10 repelling beads joined by 11 springs

Classical beads a to j move in three dimensions. Each of the springs ab, bc, be, cd, ce, cf, fg, fh, fj, hi, hj has the energy r²/2, and each of the 45 pairs of beads adds 1/r, r being their distance. Springs can cross. Enclose the lowest energy E₀.

Bounds are rounded outwards (lower ones down, upper ones up), the best c down, and energies in other dimensions up. Unless stated otherwise, gaps come from the printed bounds.

For any w > 0, 1/r ≥ m(w) − wr²/2 with m = (3/2)w^(1/3), and equality at w = 1/r³. Giving each pair a weight w leaves Σ m(w) plus a quadratic form in the positions, with the matrix Ω = L − L(w), where L is the springs' graph Laplacian and L(w) that of the weights. So Ω ⪰ 0 proves E₀ ≥ Σ m(w).

Equal weights. The degrees are 1, 3, 4, 1, 2, 4, 1, 3, 1, 2, and det(λ − L) = λ(λ² − 5λ + 3)(λ² − 5λ + 5)(λ⁵ − 12λ⁴ + 47λ³ − 70λ² + 39λ − 6). Its lowest nonzero root, 0.2448, must cover the eigenvalue 10w of L(w), so w = 0.02448 and E₀ ≥ 19.59.

Paths. There are 11, 14, 13, 6, 1 pairs at graph distances D = 1, 2, 3, 4, 5. Try w = c/D³. By Cauchy–Schwarz a pair's r² is at most D times the sum of r² along a shortest path, so it loads each spring there by c/D², shared equally among such paths. The loads, divided by c, are
cf: 1 + 6/4 + 11/9 + 6/16 + 1/25 = 4.1372
bc fh: 1 + 3/4 + 5/9 + 4/16 + 1/25 = 2.5956
cd fg: 1 + 3/4 + 4/9 + 1/16 = 2.2569
ab hi: 1 + 2/4 + 2/9 + 3/16 + 1/25 = 1.9497
ce fj: 1 + 2/4 + 3/9 + 1/16 = 1.8958
be hj: 1 + 1/4 = 1.25
Loads up to 1 keep Ω ⪰ 0, so c ≈ 0.2417. The unrounded c gives m ≈ 0.9344, 0.4672, 0.3115, 0.2336, 0.1869 and E₀ ≥ 22.45. Testing Ω directly allows c = 0.3692, for 25.86.

Free weights. E is convex in the Gram matrix of the beads, so its minimum in 9 dimensions is easy to find, and its unrounded distances give the best w, here rounded down.
pairs | D | r | w | m | r in 3D
ab hi | 1 | 1.247 | 0.515 | 1.2023 | 1.25
bc fh | 1 | 1.466 | 0.317 | 1.0228 | 1.47
be hj | 1 | 1.027 | 0.924 | 1.4610 | 1.02
cd fg | 1 | 1.295 | 0.46 | 1.1579 | 1.29
ce fj | 1 | 1.168 | 0.626 | 1.2832 | 1.17
cf | 1 | 1.892 | 0.147 | 0.7916 | 1.89
ac fi | 2 | 2.700 | 0.0507 | 0.5552 | 2.70
ae ij | 2 | 2.131 | 0.103 | 0.7031 | 2.13
bd gh | 2 | 2.148 | 0.1 | 0.6962 | 2.15
bf ch | 2 | 3.229 | 0.0297 | 0.4645 | 3.24
cg df | 2 | 2.582 | 0.0581 | 0.5810 | 2.58
cj ef | 2 | 2.804 | 0.0453 | 0.5347 | 2.81
de gj | 2 | 2.045 | 0.116 | 0.7315 | 2.04
ad gi | 3 | 3.180 | 0.031 | 0.4712 | 3.18
af ci | 3 | 4.414 | 0.0116 | 0.3396 | 4.42
bg dh | 3 | 3.751 | 0.0189 | 0.3996 | 3.67
bh | 3 | 4.573 | 0.0104 | 0.3274 | 4.64
bj eh | 3 | 4.037 | 0.0151 | 0.3708 | 4.06
dg | 3 | 3.195 | 0.0306 | 0.4692 | 3.19
dj eg | 3 | 3.428 | 0.0248 | 0.4374 | 3.57
ej | 3 | 3.675 | 0.0201 | 0.4078 | 3.45
ag di | 4 | 4.846 | 0.00878 | 0.3094 | 4.69
ah bi | 4 | 5.761 | 0.00522 | 0.2602 | 5.85
aj ei | 4 | 5.157 | 0.00729 | 0.2908 | 5.24
ai | 5 | 6.954 | 0.00297 | 0.2156 | 7.08
Ω has the diagonal 0.264, 1.065, 2.255, 0.152, 0.118, 2.255, 0.152, 1.065, 0.264, 0.118, and exact elimination finds only the positive pivots 0.264, 0.175, 0.257, 0.007, 0.004, 0.160, 0.004, 0.05, 0.0008. So E₀ ≥ 28.756. Weights of 14 digits (0.01 s) give 28.7774, and with the best of 150 descents in 3D,
28.7774 ≤ E₀ ≤ 28.7822.

Relative to the upper bound, the gap is 32% with equal weights, 22% with paths, 10% with the best c and 0.017% with free weights. The relaxed optimum spans 5 dimensions (numerically), with Σx² = 43.8, 3.17, 2.94, 1.28, 0.107 along its principal axes. The trial has Σx² = 44.7, 3.90, 3.02. Of the gap, from unrounded values, 0.3% is the quadratic form Ω, and the tangents lose 99.7%, led by the rows of ej (34.2%), dj (32.8%) and ag (14.1%). The best energies found in 1D (38.0228) and in 2D (28.8512) obey the same bound.